Casimir bounds for Fe₈Cu₃ as a polyhedron of 12 triangles and 3 quadrilaterals

Sites 1, 2, 3, 5, 7, 9, 10, 11 are Fe³⁺ (s = 5/2); sites 4, 6, 8 are Cu²⁺ (s = 1/2). H = Σ J Sᵢ·Sⱼ over 24 bonds (model values, cm⁻¹):
J = 60 on 1–2, 1–3, 1–7, 2–3, 2–7, 3–7, 5–9, 5–10, 5–11, 9–10, 9–11, 10–11
J = 40 on 2–4, 2–6, 3–4, 3–8, 4–5, 4–11, 5–6, 6–7, 6–9, 7–8, 8–9, 8–11
Bound E₀, the lowest of its 1.3×10⁷ energies, by splitting H into solvable pieces.

Bounds are rounded outwards (lower ones down, upper ones up). Gaps, the slack and its shares come from the printed numbers.

If H is a sum of pieces, E₀ is at least the sum of their lowest eigenvalues. S(A) sums the spins on the sites A, so S(A)² = Σ s(s+1) + 2Σ Sᵢ·Sⱼ. Two such spins of sizes a and b, coupled to c (written a ⊗ b → c), have S(A)·S(B) = [c(c+1) − a(a+1) − b(b+1)]/2. Images are under the 12 symmetries generated by (3 7)(4 6)(9 11), (2 3)(5 11)(6 8) and (1 10)(2 5)(3 11)(7 9).

Minimizing each bond, E₀ ≥ −12×60×(5/2)×(5/2 + 1) − 12×40×(1/2)×(5/2 + 1) = −7140. That would need S₂·S(1,3,4,6,7) = −3×8.75 − 2×1.75 = −29.75, below its minimum −23.75.

A star is a site with some of its neighbours. A linear program shares the couplings among stars:
  30 S₂·S(1,3,4,6,7) ≥ −30×(5/2)×(17/2 + 1) = −712.5 [6 images]
  10 S₄·S(2,3,5,11) ≥ −10×(1/2)×(10 + 1) = −55; likewise S₆·S(2,5,7,9) and S₈·S(3,7,9,11)
  30 S₁·S(2,3,7) ≥ −30×(5/2)×(15/2 + 1) = −637.5; likewise S₁₀·S(5,9,11)
Pairs in several pieces get their full J: 2×30 = 60 on 1–2, 2–3; 30 + 10 = 40 on 2–4 (and pairs equivalent by symmetry). So E₀ ≥ −6×712.5 − 3×55 − 2×637.5 = −5715. No weights do better: ⟨Sᵢ·Sⱼ⟩ = −85/12 on 1–2, 1–3, 1–7, 5–10, 9–10, 10–11; −167/24 on 2–3, 2–7, 3–7, 5–9, 5–11, 9–11; −1.375 on 2–4, 2–6, 3–4, 3–8, 4–5, 4–11, 5–6, 6–7, 6–9, 7–8, 8–9, 8–11 obeys all such inequalities at this energy. But it makes S(1,2,3,7)² = 35 + 2×(−3×85/12 − 3×167/24) = −49.25, below its minimum 0.

Adding triangles and tetrahedra:
  40 S₄·S(2,3,5,11) ≥ −40×(1/2)×(10 + 1) = −220; likewise S₆·S(2,5,7,9) and S₈·S(3,7,9,11)
  30 S(1,2,3,7)² ≥ 0; likewise S(5,9,10,11)²
Subtract the squares' s(s+1) terms, 240×8.75 = 2100. So E₀ ≥ −3×220 − 2100 = −2760. Bicliques such as S(2,3)·S(1,4,7) gain nothing.

S(A)², S(B)² and S(A)·S(B) commute, so mixed pieces are solvable too, bonded or not:
  −0.2 S(2,4)·S(1,5,9,11) + 0.1 S(2,4)² + 0.1 S(1,5,9,11)² is least at 2 ⊗ 2 → 4: −0.2×4 + 0.1×6 + 0.1×6 = 0.4 [12 images]
  −0.6 S(2,4)·S(5,9,10,11) + 1.8 S(5,9,10,11)² is least at 3 ⊗ 0 → 3: −0.6×0 + 1.8×0 = 0 [12 images]
  3.6 S(2,3)·S(1,4,7) + 2.4 S(2,3)² + 1.3 S(1,4,7)² is least at 2 ⊗ 5/2 → 1/2: 3.6×(−7) + 2.4×6 + 1.3×8.75 = 0.575 [6 images]
  −0.6 S₄·S(1,2,3,7) + 0.6 S(1,2,3,7)² is least at 1/2 ⊗ 0 → 1/2: −0.6×0 + 0.6×0 = 0 [6 images]
  38.4 S₄·S(2,3,5,11) + 1.6 S(2,3,5,11)² is least at 1/2 ⊗ 6 → 11/2: 38.4×(−3.5) + 1.6×42 = −67.2 [3 images]
  25.4 S₁·S(2,3,7) + 9.2 S(2,3,7)² is least at 5/2 ⊗ 5/2 → 0: 25.4×(−8.75) + 9.2×8.75 = −141.75 [2 images]
  −0.4 S₁·S₄ ≥ −0.4×(5/2)×(1/2) = −0.5; likewise S₁·S₆, S₁·S₈, S₄·S₁₀, S₆·S₁₀ and S₈·S₁₀
  −3.2 S₂·S₅ ≥ −3.2×(5/2)×(5/2) = −20; likewise S₃·S₁₁ and S₇·S₉
  −0.4 S₂·S₈ ≥ −0.4×(5/2)×(1/2) = −0.5; likewise S₃·S₆, S₄·S₇, S₄·S₉, S₅·S₈ and S₆·S₁₁
Pairs in several pieces get their full J: 25.4 + 8×3.6 + 2.6 + 3×1.2 − 2×0.2 = 60 on 1–2; 2.6 − 2×0.2 − 0.4 − 3×0.6 = 0 on 1–4, 2–8; 6×0.2 − 2×0.6 = 0 on 1–5; 18.4 + 4.8 + 8×3.6 + 3.2 + 3×1.2 + 6×0.2 = 60 on 2–3; 38.4 + 3.6 + 0.2 − 2×0.2 − 3×0.6 = 40 on 2–4; 2×3.2 − 4×0.2 − 4×0.6 − 3.2 = 0 on 2–5; 3.2 − 4×0.2 − 4×0.6 = 0 on 2–9 (and pairs equivalent by symmetry). Subtract the squares' s(s+1) terms, 225.6×8.75 + 9×0.75 = 1980.75. So E₀ ≥ 12×0.4 + 6×0.575 − 3×67.2 − 2×141.75 − 6×0.5 − 3×20 − 6×0.5 − 1980.75 = −2523.6.

Any state's mean energy bounds E₀ from above. A collinear state with 2, 3, 5, 9 down frustrates 1–7, 2–3, 4–11, 5–9, 6–7, 7–8, 8–11, 10–11 and gives −8×375 − 8×50 + 4×50 + 4×375 = −1700. In a coupled state Sᵢ acts as gᵢS(A) (projection theorem), with g = 1 at first. Joining A to B adds the energy K times the product S(A)·S(B), where K = Σ J gᵢgⱼ over the bonds between them:
  Align S(1,3,6) to 11/2: g = 1/11 for s = 1/2 and 5/11 for s = 5/2, inner bonds 60×6.25 = 375.
  Align S(2,7) to 5: g = 1/2, inner bonds 60×6.25 = 375.
  Align S(4,10) to 3: g = 1/6 for s = 1/2 and 5/6 for s = 5/2.
  S(4,10) with S₁₁, 3 ⊗ 5/2 → 1/2: product (0.75 − 12 − 8.75)/2 = −10, K = 40×(1/6) + 60×(5/6) = 170/3, energy −1700/3; g scales by (12 − 10)/0.75 = 8/3 and −5/3.
  S(4,10,11) with S₅, 1/2 ⊗ 5/2 → 2: product (6 − 0.75 − 8.75)/2 = −1.75, K = 40×(4/9) + 60×(20/9) + 60×(−5/3) = 460/9, energy −805/9; g scales by (0.75 − 1.75)/6 = −1/6 and 7/6.
  S₈ with S₉, 1/2 ⊗ 5/2 → 2: product (6 − 0.75 − 8.75)/2 = −1.75, K = 40, energy −70; g scales by (0.75 − 1.75)/6 = −1/6 and 7/6.
  S(4,5,10,11) with S(8,9), 2 ⊗ 2 → 0: product (0 − 6 − 6)/2 = −6, K = 60×(7/6)×(7/6) + 60×(−10/27)×(7/6) + 40×(−1/6)×(5/18) + 60×(5/18)×(7/6) = 220/3, energy −440.
  S(1,3,6) with S(2,7), 11/2 ⊗ 5 → 1/2: product (0.75 − 35.75 − 30)/2 = −32.5, K = 4×60×(5/11)×(1/2) + 2×40×(1/11)×(1/2) = 640/11, energy −20800/11.
So E₀ ≤ 2×375 − 1700/3 − 805/9 − 70 − 440 − 20800/11 < −2307.0, with S = 1/2 carried by S(1,2,3,6,7).

method | certified E₀ | relative gap to −2387.3
24 bonds | ≥ −7140.0 | 199%
+ 197 stars | ≥ −5715.0 | 139%
+ 16 triangles and tetrahedra | ≥ −2760.0 | 16%
+ 27 bicliques | ≥ −2760.0 | 16%
56 pieces as above | ≥ −2523.6 | 5.7%
best mixed pieces found on pairs, ≤ 6 connected sites, stars or bicliques (0.1 s) | ≥ −2515.8 | 5.4%
SDP, ⟨O†O⟩ ≥ 0 for O linear in the spins (10 moments, <0.1 s) | ≥ −2827.0 | 18%
SDP, O quadratic (161 moments, 0.2 s) | ≥ −2433.1 | 1.9%
collinear | ≤ −1700.0 | 29%
coupled | ≤ −2307.0 | 3.4%
matrix-product state (80 multiplets kept, S = 1/2, 2 s) | ≤ −2387.3 | 0

Uncertified ⟨Sᵢ·Sⱼ⟩, averaged over images, in the matrix-product state (coupled state in brackets): −3.02 (−3.03) on 1–2, −2.60 (−2.62) on 2–3, −0.77 (−0.57) on 2–4. The last split's slack, −2387.3 + 2523.6 = 136.3, divides among its pieces by how far their means in that state (from unrounded correlations) exceed their minima:
piece | mean | minimum | share with images
−0.6 S(2,4)·S(5,9,10,11) + 1.8 S(5,9,10,11)² | 2.55 | 0 | 22%
−3.2 S₂·S₅ | −11.7 | −20 | 18%
−0.2 S(2,4)·S(1,5,9,11) + 0.1 S(2,4)² + 0.1 S(1,5,9,11)² | 2.3 | 0.4 | 17%
25.4 S₁·S(2,3,7) + 9.2 S(2,3,7)² | −131.6 | −141.75 | 15%
38.4 S₄·S(2,3,5,11) + 1.6 S(2,3,5,11)² | −62.0 | −67.2 | 11%
3.6 S(2,3)·S(1,4,7) + 2.4 S(2,3)² + 1.3 S(1,4,7)² | 2.7 | 0.575 | 9%
−0.6 S₄·S(1,2,3,7) + 0.6 S(1,2,3,7)² | 0.98 | 0 | 4%
−0.4 S₂·S₈ | −0.22 | −0.5 | 1%
−0.4 S₁·S₄ | −0.27 | −0.5 | 1%
Rounding makes the shares total 98%.